Counting the bound states of a Morse-like well

(a) A particle on the line has H = −d²/dx² + V with V = (1/4)e^(−4x) + 2e^(−2x) − 6e^(−x) (ħ²/2m = 1). How many levels E₀ < E₁ < … lie below the continuum? Also enclose the highest of them.
(b) As in (a), with V = (1/4)e^(−4x) + 4e^(−2x) − 6e^(−x).

Bounds are rounded outwards (lower ones down, upper ones up). Gaps and percentages come from the rounded numbers as printed.

(a) Put y = e^(−x) > 0, so that y′ = −y and V = y⁴/4 + 2y² − 6y. The continuum starts at 0, which is also the min–max value of any level that doesn't exist.

The Morse potential V₀ = 4y² − 10y has levels eₙ = −(2 − n)² for n < 2, and a continuum from 0. Since
  V − V₀ = y⁴/4 − 2y² + 4y = y(y − 2)²(y/4 + 1) + y² ≥ 0
min–max gives E₂ ≥ 0. So there are at most two levels.

Take φ = y^(1/3) e^(−2y) and the orthogonal χ = (y − 1/6)φ. Matrix elements are taken as (g, Hh) = ∫(g′h′ + Vgh). Averaging over the normalized φ², ⟨yⁿ⁺¹⟩/⟨yⁿ⟩ = (3n + 2)/12, so ⟨y⟩ = 1/6, ⟨y²⟩ = 5/72, ⟨y³⟩ = 5/108, ⟨y⁴⟩ = 55/1296, ⟨y⁵⟩ = 385/7776 and ⟨y⁶⟩ = 6545/93312. Then
  (φ, Hφ) = ⟨y⁴/4 + 6y² − 22y/3 + 1/9⟩ = 55/5184 + 5/12 − 11/9 + 1/9 = −3545/5184
  (φ, Hχ) = ⟨y⁵/4 − y⁴/24 + 6y³ − 31y²/3 + 5y/3 − 1/54⟩ = 385/31104 − 55/31104 + 5/18 − 155/216 + 5/18 − 1/54 = −881/5184
  (χ, Hχ) = ⟨y⁶/4 − y⁵/12 + 865y⁴/144 − 40y³/3 + 91y²/18 − 19y/54 + 1/324⟩ = 6545/373248 − 385/93312 + 47575/186624 − 50/81 + 455/1296 − 19/324 + 1/324 = −6647/124416
  ‖χ‖² = ⟨y² − y/3 + 1/36⟩ = 5/72 − 1/18 + 1/36 = 1/24
The Ritz values solve (E + 3545/5184)(E + 6647/5184) = 776161/1119744, so E₀ ≤ −637/648 − √((517/1728)² + 776161/1119744) < −1.867 and E₁ ≤ −637/648 + √((517/1728)² + 776161/1119744) < −0.098. That is below 0, so the count is exactly two.

The Morse potential V₀ = 289y²/100 − 663y/100 has levels eₙ = −(29/20 − n)² for n < 29/20, and a continuum from 0. Since
  V − V₀ + 1/40 = y⁴/4 − 89y²/100 + 63y/100 + 1/40 = (y − 11/10)²(y²/4 + 11y/20 + 7/400) + 3y/1000 + 153/40000 ≥ 0
min–max gives E₁ ≥ −81/400 − 1/40 = −91/400.

So −0.228 ≤ E₁ ≤ −0.098, a gap of 121% of its binding energy. Numerically (uncertified) E₁ ≈ −0.1074. On the same scale the lower bound misses it by 112%, and the upper by 8.8%.

(b) Put y = e^(−x) > 0, so that y′ = −y and V = y⁴/4 + 4y² − 6y.

The Morse potential V₀ = 4y² − 6y has levels eₙ = −(1 − n)² for n < 1, and a continuum from 0. Since
  V − V₀ = y⁴/4 ≥ 0
min–max gives E₁ ≥ 0. So there is at most one level.

Take ψ = φ = y e^(−9y/4), so that ψ′/φ = 9y/4 − 1. Averaging over the normalized φ², ⟨yⁿ⁺¹⟩/⟨yⁿ⟩ = 2(n + 2)/9, so ⟨y⟩ = 4/9, ⟨y²⟩ = 8/27 and ⟨y⁴⟩ = 640/2187. Then
  kinetic = ⟨81y²/16 − 9y/2 + 1⟩ = 3/2 − 2 + 1 = 1/2
  potential = ⟨y⁴/4 + 4y² − 6y⟩ = 160/2187 + 32/27 − 8/3 = −3080/2187
and E₀ ≤ 1/2 − 3080/2187 = −3973/4374 < −0.9083. That is below 0, so the count is exactly one.

For real W(x), integrating ‖ψ′ + Wψ‖² by parts gives H = A†A + U, with A = d/dx + W and U = V + W′ − W². As A†A ≥ 0, E₀ ≥ inf U, and a number lies under U if the difference can be written with no negative term. With W = by + a, U = y⁴/4 + (4 − b²)y² − (2ab + b + 6)y − a², and inf U is largest near a = 0.977 and b = −2.09. For W = 39/40 − 21y/10,
  W′ = 21y/10 and W² = 441y²/100 − 819y/200 + 1521/1600
  U = y⁴/4 − 41y²/100 + 39y/200 − 1521/1600
  U + 153/160 = y⁴/4 − 41y²/100 + 39y/200 + 9/1600 = (y − 3/4)²(y²/4 + 3y/8 + 3/320) + (1/400)(y − 3/8)² ≥ 0
so E₀ ≥ −153/160 > −0.9563.

So −0.9563 ≤ E₀ ≤ −0.9083, a gap of 5.3% of its binding energy. Numerically (uncertified) E₀ ≈ −0.90948. On the same scale the lower bound misses it by 5.1%, and the upper by 0.13%.